Five strictly correlated electrons in a dome-shaped cloud

In continuous three-dimensional space, five electrons have a density ρ ∝ (1 − r²/4) for r < 2. Pairs at distance d repel with w = exp(−d/5)/d. V is the least mean repulsion of any plan, a joint distribution of the 5 positions with density ρ.

Bounds on V are rounded outwards (lower ones down, upper ones up), and percentages come from the printed numbers unless stated otherwise.

A first bound uses only ∫r²ρ = 5·(12/7) = 60/7. As Σ_{i<j} d² = 5Σ|r_i|² − |Σr_i|², the mean d² of the 10 pairs is at most (1/2)·(60/7) ≈ 4.29, and since w is falling and convex in d², V is at least 10 times w at that d²: V ≥ 3.19.

Upper bounds. The mean number N(r) within r is 1, 2, … at r = 0.900, 1.17, 1.39, 1.61. Cut ρ into 2000 thin shells of equal weight, deal them into 400 equally likely configurations, optimize each one's angles and rotate it at random. Placing electrons at N(r) = t, 1 + t, 2 + t, … for 0 < t < 1 gives V ≤ 3.5621, the zigzag t, 2 − t, 2 + t, 4 − t, 4 + t gives 3.5360, and annealing the deal gives 3.5292 (8 s).

Lower bounds. Suppose w ≥ g = u(r) + u(r′) + Σ_{l≤L} K_l(r, r′) P_l(cos θ) at all radii and mutual angles θ, where each kernel K_l is positive semidefinite. Summed over all pairs and self-pairs, its term is a sum of squared multipole moments, which average at least those of ρ (zero for l > 0). So V ≥ 4∫ρu + ½∬ρρK₀ − ½Σ∫ρK_l(r, r). A semidefinite program finds g in 16 radial splines, and interval arithmetic checks it everywhere, lowering it slightly where needed. Gaps to the best plan are relative to its repulsion:
L | unknowns | V ≥ | gap | time | g at r = r′ = 1.3
0 | 136 | 2.5804 | 27% | 4 s | 0.229
1 | 272 | 3.4757 | 1.5% | 5 s | 0.368 + 0.183 cos θ
2 | 408 | 3.5225 | 0.19% | 5 s | 0.404 + 0.233 cos θ + 0.058 P₂
3 | 544 | no gain | 0.19% | 5 s | 0.404 + 0.233 cos θ + 0.058 P₂
4 | 680 | no gain | 0.19% | 7 s | 0.404 + 0.233 cos θ + 0.058 P₂
Terms of g under 0.0005 in size are left out.

So 3.5225 ≤ V ≤ 3.5292. What follows is uncertified. In the best plan, multipole fluctuations account for 22% of the unrounded gap (l = 2). The rest is any other l, w − g on the plan's pairs, and discretization.

The bound's derivative approximates the Kantorovich potential v = δV/δρ; a trap −v would balance the repulsion. The last three columns are averages over the best plan, for an electron at r and for the count within r:
r | N(r) | ρ | v − v(1.8) | outward force | distance to nearest neighbour | count's variance
0.51 | 0.20 | 0.35 | 1.03 | 0.66 | 1.6 | 0.16
0.75 | 0.60 | 0.32 | 0.846 | 0.81 | 1.6 | 0.24
0.92 | 1.06 | 0.29 | 0.704 | 0.84 | 1.6 | 0.15
1.1 | 1.70 | 0.26 | 0.550 | 0.83 | 1.7 | 0.34
1.2 | 2.12 | 0.24 | 0.465 | 0.82 | 1.7 | 0.45
1.3 | 2.56 | 0.22 | 0.382 | 0.81 | 1.6 | 0.39
1.4 | 3.03 | 0.19 | 0.300 | 0.83 | 1.6 | 0.09
1.5 | 3.49 | 0.16 | 0.220 | 0.80 | 1.7 | 0.29
1.6 | 3.94 | 0.13 | 0.143 | 0.77 | 1.7 | 0.11
1.7 | 4.35 | 0.10 | 0.0700 | 0.73 | 1.8 | 0.23
1.8 | 4.68 | 0.071 | 0 | 0.69 | 1.7 | 0.22

How closely the rounded series for g follow w at r = r′ = 1.3:
θ | w | L = 1 | L = 2
15° | 2.753 | 0.545 | 0.681
30° | 1.299 | 0.526 | 0.642
45° | 0.824 | 0.497 | 0.583
60° | 0.593 | 0.460 | 0.513
75° | 0.460 | 0.415 | 0.441
90° | 0.377 | 0.368 | 0.375
105° | 0.321 | 0.321 | 0.321
120° | 0.283 | 0.277 | 0.280
150° | 0.241 | 0.210 | 0.238
180° | 0.229 | 0.185 | 0.229

Each program's dual is a relaxed pair distribution. In any plan 5 + 2⟨Σ_{i<j} P_l(cos θ)⟩ is a mean square, but these distributions need to keep it nonnegative only for l ≤ L:
l | L = 1 | L = 2 | plan
1 | 0.1 | 0.1 | 0.1
2 | −3.0 | 0.2 | 0.4
3 | 11 | 5 | 7
4 | 8 | 12 | 8
5 | −1.1 | −1.0 | 3
6 | 5 | 5 | 4

Some of the plan's configurations, as radii and angles from the outermost, with their repulsion before rounding:
1.8 at 0°, 1.5 at 144°, 1.3 at 103°, 1.3 at 99°, 0.41 at 60°: repulsion 3.44
1.7 at 0°, 1.6 at 160°, 1.3 at 98°, 1.1 at 93°, 0.59 at 78°: repulsion 3.51
1.7 at 0°, 1.6 at 164°, 1.3 at 97°, 1.0 at 89°, 0.70 at 82°: repulsion 3.54
1.8 at 0°, 1.5 at 168°, 1.2 at 95°, 0.97 at 87°, 0.79 at 82°: repulsion 3.56
1.7 at 0°, 1.5 at 174°, 1.2 at 92°, 0.98 at 87°, 0.87 at 85°: repulsion 3.58